The 3dπ level of Be³⁺ beside an antiproton at R = 10 bohr

An electron in ℝ³ has H = −½Δ − 4/r_A + 1/r_B in atomic units, with A and B fixed 10 apart. In ξ = (r_A+r_B)/10 and η = (r_B−r_A)/10, 3dπ has axial angular momentum m = 1, no node in ξ and one node in η. We enclose the 3dπ eigenvalue E.

Bounds are rounded outwards (lower ones down, upper ones up). Gaps and percentages come from the printed numbers, unless stated otherwise.

At R = 0 the level is the 3d state of charge 3, at −1/2. At large R, 3dπ becomes A's n = 3 parabolic state with n₁ = 0, n₂ = 1, at −8/9. The multipole series −8/9 + 1/R + 9/(8R²) − 9/(16R³) estimates −0.7782, without proof.

With E = −(1/50)p², 2r_Ar_B(H−E) splits into
X = −∂(ξ²−1)∂ + 1/(ξ²−1) + p²(ξ²−1) − 30ξ on ξ > 1 and Y = −∂(1−η²)∂ + 1/(1−η²) + p²(1−η²) − 50η on |η| < 1.
Let α be X's lowest eigenvalue, and β Y's second. Both grow with p, and they cancel at the p of 3dπ. So any p and λ with α ≥ λ ≥ −β prove E ≥ −(1/50)p², and the reverse inequalities prove the reverse.

For a lower bound take p = 6.25 and λ = −7.9, and put ν = 30/2p = 12/5 and x = 12.5(ξ−1). Expand in Laguerre functions, f = √x e^(−x/2) Σ cₖLₖ⁽¹⁾(x), whose squared norms go as the binomials C(k+1,1). X is the diagonal 25(k+1) − ν(ν−1) − 30, plus D†D with D = x d/dx + x/2 − 7/5, minus 6.25/(x+25). D†D is a sum of squares that link neighbouring k. The last term is −1/4 plus more squares, since f²x/(x+25) is the minimum of (f−d)² + xd²/25 over a second series d with coefficients dₖ. Dropping the squares that reach k ≥ 2 can only lower X + 7.9. It leaves a diagonal tail ≥ 49.2 and this form, exact in the proof and rounded here:
−0.71c₀² + 48.58c₁² + (0.9c₀ + 2c₁)² + 0.25(c₀ − d₀)² + 0.5(c₁ − d₁)² + 0.02(d₀ − d₁)².
Gaussian elimination, here and below on the exact form, gives the pivots 0.270 (d₀), 0.119 (c₀), 0.516 (d₁), 25.6 (c₁). Each negative one counts an eigenvalue under λ, and with no negative pivot, α ≥ −7.9.

On series Σ (2l+1)uₗPₗ⁽¹⁾(η) of associated Legendre functions, Y − 7.9 has the form Σ C(l+1,2)[(2l+1)(l²+l−57.9)uₗ² + 50(l+2)(uₗ−uₗ₊₁)² + 39.0625(l+2)(l+3)(uₗ−uₗ₊₂)²/(2l+3)]. Dropping the squares that reach l ≥ 12 leaves a tail ≥ 98.1 and this symmetric 11×11 band matrix:
l | diagonal | to l+1 | to l+2 | pivot
1 | 76.05 | −150 | −93.75 | 76.1
2 | 306.3 | −600 | −334.8 | 10.5
3 | 1047 | −1500 | −781.3 | −57948
4 | 2915 | −3000 | −1491 | 4427
5 | 6952 | −5250 | −2524 | 5386
6 | 14738 | −8400 | −3938 | 7237
7 | 28516 | −12600 | −5790 | 9761
8 | 51308 | −18000 | −8141 | 13206
9 | 87035 | −24750 | −11049 | 19415
10 | 126067 | −33000 | – | 27141
11 | 156533 | – | – | 29271
With one negative pivot, β ≥ 7.9 and E ≥ −(1/50)(6.25)² ≥ −0.7813.

For an upper bound keep every square, but set the coefficients with k ≥ 2 or l ≥ 12 to zero, which can only raise α and β. At p = 6.22, λ = −7.9 and ν = 750/311, X + 7.9 gives
−0.8741c₀² + 48.01c₁² + (0.9116c₀ + 2c₁)² + 2(−0.08842c₁)² + 0.25(c₀ − d₀)² + 0.5(c₁ − d₁)² + 0.02010(d₀ − d₁)² + 0.06029d₁²,
which is about −0.023 at (d₀, c₀, d₁, c₁) = (1, 1, 0, 0), so α < −7.9. Y − 7.9 gives Σ C(l+1,2)[(2l+1)(l²+l−57.9)uₗ² + 50(l+2)(uₗ−uₗ₊₁)² + 38.6884(l+2)(l+3)(uₗ−uₗ₊₂)²/(2l+3)]:
l | diagonal | to l+1 | to l+2 | pivot
1 | 75.15 | −150 | −92.85 | 75.2
2 | 303.1 | −600 | −331.6 | 3.72
3 | 1039 | −1500 | −773.8 | −164766
4 | 2898 | −3000 | −1477 | 4351
5 | 6920 | −5250 | −2500 | 5292
6 | 14686 | −8400 | −3900 | 7027
7 | 28437 | −12600 | −5735 | 9062
8 | 51192 | −18000 | −8063 | 9716
9 | 86874 | −24750 | −10943 | −9046
10 | 140421 | −33000 | – | 405710
11 | 217916 | – | – | 229357
With 2 negative pivots, β < 7.9 and E < −0.7737.

Keeping N Laguerre and L Legendre terms, and tuning p, gives these bounds on E. The spreads are the distances between the two bounds on α, and on β, at the true p.
N | L | α spread | β spread | lower | upper | gap/(−E) | time
0 | 0 | – | – | −6.87 | none | – | 8 ms
2 | 3 | 2×10⁻⁵ | 71 | −4.51 | −0.31 | 539% | 30 ms
2 | 5 | 2×10⁻⁵ | 27 | −1.91 | −0.59 | 169% | 20 ms
2 | 7 | 2×10⁻⁵ | 9 | −0.996 | −0.741 | 33% | 20 ms
2 | 9 | 2×10⁻⁵ | 0.9 | −0.799 | −0.776 | 3.0% | 20 ms
2 | 11 | 2×10⁻⁵ | 0.02 | −0.77974 | −0.77923 | 0.065% | 10 ms
2 | 13 | 2×10⁻⁵ | 0.0002 | −0.7792885 | −0.7792823 | 0.00080% | 10 ms
2 | 15 | 2×10⁻⁵ | 1×10⁻⁶ | −0.77928334 | −0.77928277 | 7.3×10⁻⁵% | 10 ms
3 | 15 | 5×10⁻⁸ | 1×10⁻⁶ | −0.779282866 | −0.779282833 | 4.2×10⁻⁶% | 10 ms
The first row, with no squares, solves 4p + 15/p − 225/p² = 74.25. With long cuts but one whole group of squares omitted, the bound is −2.30 without p²(1−η²) (195% too low), −2.16 without 50(1−η) (177% too low), −0.797 without D†D (2.3% too low) and −0.77974 without the differences of the dₖ (0.059% too low). The estimate −0.7782 was 0.14% too high.

Uncertified, the eigenfunctions of X and Y for 3dπ have ⟨ξ⟩ = 1.171, ⟨ξ²⟩ = 1.387, ⟨η⟩ = 0.711 and ⟨η²⟩ = 0.543. So ⟨1/r_A⟩ = (1/5)(1.171 + 0.711)/(1.387 − 0.543) = 0.446, ⟨1/r_B⟩ = (1/5)(1.171 − 0.711)/(1.387 − 0.543) = 0.109. Their unrounded values give ⟨−½Δ⟩ = 0.896 and, by the virial theorem, dE/dR = −0.012.

Changing the number of ξ nodes from 0, cuts that reach a gap of 0.01% before rounding give:
level | ξ, η nodes | p | N | L | E
3dπ | 0, 1 | 6.2 | 2 | 12 | [−0.77934, −0.77927]
4dπ | 1, 1 | 4.5 | 3 | 11 | [−0.40788, −0.40784]
5dπ | 2, 1 | 3.5 | 4 | 11 | [−0.24587, −0.24585]
6dπ | 3, 1 | 2.9 | 5 | 10 | [−0.16302, −0.16300]
7dπ | 4, 1 | 2.4 | 7 | 10 | [−0.11558, −0.11557]
Written as −9/(2(n−δ)²), their midpoints have the quantum defects δ ≈ 0.597, 0.678, 0.722, 0.746 and 0.760.